Weighted clusters for the SU(3) Heisenberg model on the stacked triangular lattice, J = (1, 1)

SU(3) spins, each with three colours, sit on the infinite stacked triangular lattice (identical layers directly above each other). Its 3D cell has one site (A), and A(1,0,0) is A shifted by (1,0,0) cells. Each cell's four bonds form two symmetry classes:
class 1, J₁ = 1: A–A(1,0,0), A–A(0,1,0), A–A(1,−1,0) (in a layer, making sheets)
class 2, J₂ = 1: A–A(0,0,1) (between layers, making chains)
H = Σ J Pᵢⱼ counts each bond once. Pᵢⱼ swaps two sites' colours. Bound the ground-state energy per site, e.

Bounds are rounded outwards (lower ones down, upper ones up), and a tiny safety margin can shift even round values. Gaps and percentages come from the printed numbers.

Let p₁, p₂ be the means of ⟨P⟩ over each class. Then e = 3p₁ + p₂. The contents of Young diagrams with at most three rows show 6p₁ + 2p₂ ≥ −2 on an eight-arm star. Multiplying by 0.5 gives e ≥ −1.0000.

Any state bounds e from above. These repeat a unit along the given cell vectors, perhaps with commuting or disjoint gates on top, so that interval arithmetic can evaluate them on the infinite lattice.
optimized unit | repeated by | e ≤
three unentangled spins | (1,0,1) (1,−1,−1) (0,1,−1) | 10⁻⁶
one 9-site cluster | (2,−1,0) (1,−1,−2) (0,2,−1) | −0.2940
one 9-site cluster joined by three 3-site gates | (2,−1,0) (1,−1,−2) (0,2,−1) | −0.4158

For Anderson's cluster bound, spread one cell's total couplings, 3 for p₁ and 1 for p₂, over the matching terms in a cluster, to make an operator W. Averaged over its symmetry copies, ⟨W⟩ = e in the ground state, so e ≥ λ for its lowest eigenvalue λ. The weights can be tuned, and other terms added with weights that cancel over equivalent places, since neither changes that average. These are five of 27 clusters tried with tuned weights, each the best trade-off of bound and simplicity in its size range, except IV, picked as a weaker contrast:
I, a class-2 bond with three of its 14 neighbours: A, A(0,0,1), A(−1,0,0), A(0,−1,0), A(−1,1,0)
II, a class-2 bond with five of its 14 neighbours: A, A(0,0,1), A(−1,0,0), A(0,−1,0), A(−1,1,0), A(0,1,0), A(1,−1,0)
III, A with its eight neighbours: A, A(0,0,1), A(0,0,−1), A(1,0,0), A(−1,0,0), A(0,1,0), A(0,−1,0), A(1,−1,0), A(−1,1,0)
IV, a class-1 triangle with six of its 15 neighbours: A, A(1,0,0), A(0,1,0), A(0,0,1), A(0,0,−1), A(1,0,1), A(1,0,−1), A(0,1,1), A(0,1,−1)
V, A with its eight neighbours and two further sites: A, A(0,0,1), A(0,0,−1), A(0,0,2), A(0,0,−2), A(1,0,0), A(−1,0,0), A(0,1,0), A(0,−1,0), A(1,−1,0), A(−1,1,0)

The table has certified lower bounds on e, with the number of free weights in brackets. The gap is from a row's best bound to the best trial state's energy, relative to 1.7491, that state's depth below the infinite-temperature energy 4/3.
cluster | sites | bonds by class | equal weights | tuned weights | added pair terms | added three-site terms | gap | seconds
I | 5 | 5+1 | −2.0718 | −2.0001 (2) | −1.8984 (3) | −1.7712 (5) | 77% | 0.1
II | 7 | 9+1 | −1.8499 | −1.4233 (4) | −1.4139 (8) | −1.3727 (20) | 55% | 0.4
III | 9 | 12+2 | −1.6514 | −1.0001 (1) | none free | −1.0001 (2) | 33% | 0.3
IV | 9 | 9+6 | −2.7745 | −2.7428 (1) | none free | −2.7428 (4) | 133% | 0.5
V | 11 | 12+4 | −1.6360 | −1.0001 (2) | −1.0001 (3) | not run | 33% | 4
On III, tuned weights close 53% of the gap from −1.6514, added pair terms none and added three-site terms none. The 7 sites of II beat the 9 of IV by 1.3701.

Number the sites of III from 1 to 9. Each row's terms share its weight evenly.
for | terms | equal weight | mean in a ground state of that W | tuned weight
p₁ | 1–4, 1–5, 1–6, 1–7, 1–8, 1–9 | 1.5 | 0.333 | 3
p₁ | 4–6, 4–8, 5–7, 5–9, 6–9, 7–8 | 1.5 | −0.768 | 0
p₂ | 1–2, 1–3 | 1 | −1.000 | 1
Equal weights let p₁ be −0.768 on 4–6 but 0.333 on the equivalent 1–4. Tuning gives these two terms the weights 0 and 0.50, and both means become −0.263 in a mixture of the tuned W's lowest states. For the Young diagrams [4,4,1], [5,3,1], [6,2,1], [7,1,1], [4,3,2], W's lowest levels are −1.0000, −1.0000, −1.0000, −1.0000, −0.5000, and no other sector goes below the least of them. With these rounded weights, interval Cholesky factorization proves W ≥ −1.0001, so e ≥ −1.0001.

No cluster here improves on the −1.0000 worked out above. So −1.0000 ≤ e ≤ −0.4158, which is 0.4158 to 1.0000 below the unentangled state's 0. Diagonalizing 10 sites with periods (2,0,−1) (1,−2,1) (0,2,1) gives an uncertified −0.2000, which the upper bound rules out for the infinite lattice.
uncertified mean | optimum of cluster III | best trial state | difference × coefficient in e
p₁ | −0.2550 | −0.1349 | 0.3603
p₂ | −0.2351 | −0.0112 | 0.2239
The last column adds up to 0.5842, which differs from cluster III's gap of 0.5843 owing to rounding.

Retuning cluster III, without added terms, at other values of J₂ gives these bounds, beside its uncertified means:
J₂ | e ≥ | p₁ | p₂
0.25 | −0.9666 | −0.33 | 0.08
0.5 | −0.9575 | −0.32 | −0.01
0.75 | −0.9700 | −0.30 | −0.09
1.25 | −1.0947 | −0.18 | −0.45
1.5 | −1.2241 | −0.12 | −0.58
2 | −1.5599 | −0.02 | −0.75
Used as a trial state at another J₂, the original ground state has energy e + (p₂)(J₂ − 1), which can't be below that row's bound. Since e ≤ −0.4158, J₂ = 0.25 gives p₂ ≤ (−0.9666 + 0.4158)/(−0.75) ≤ 0.735.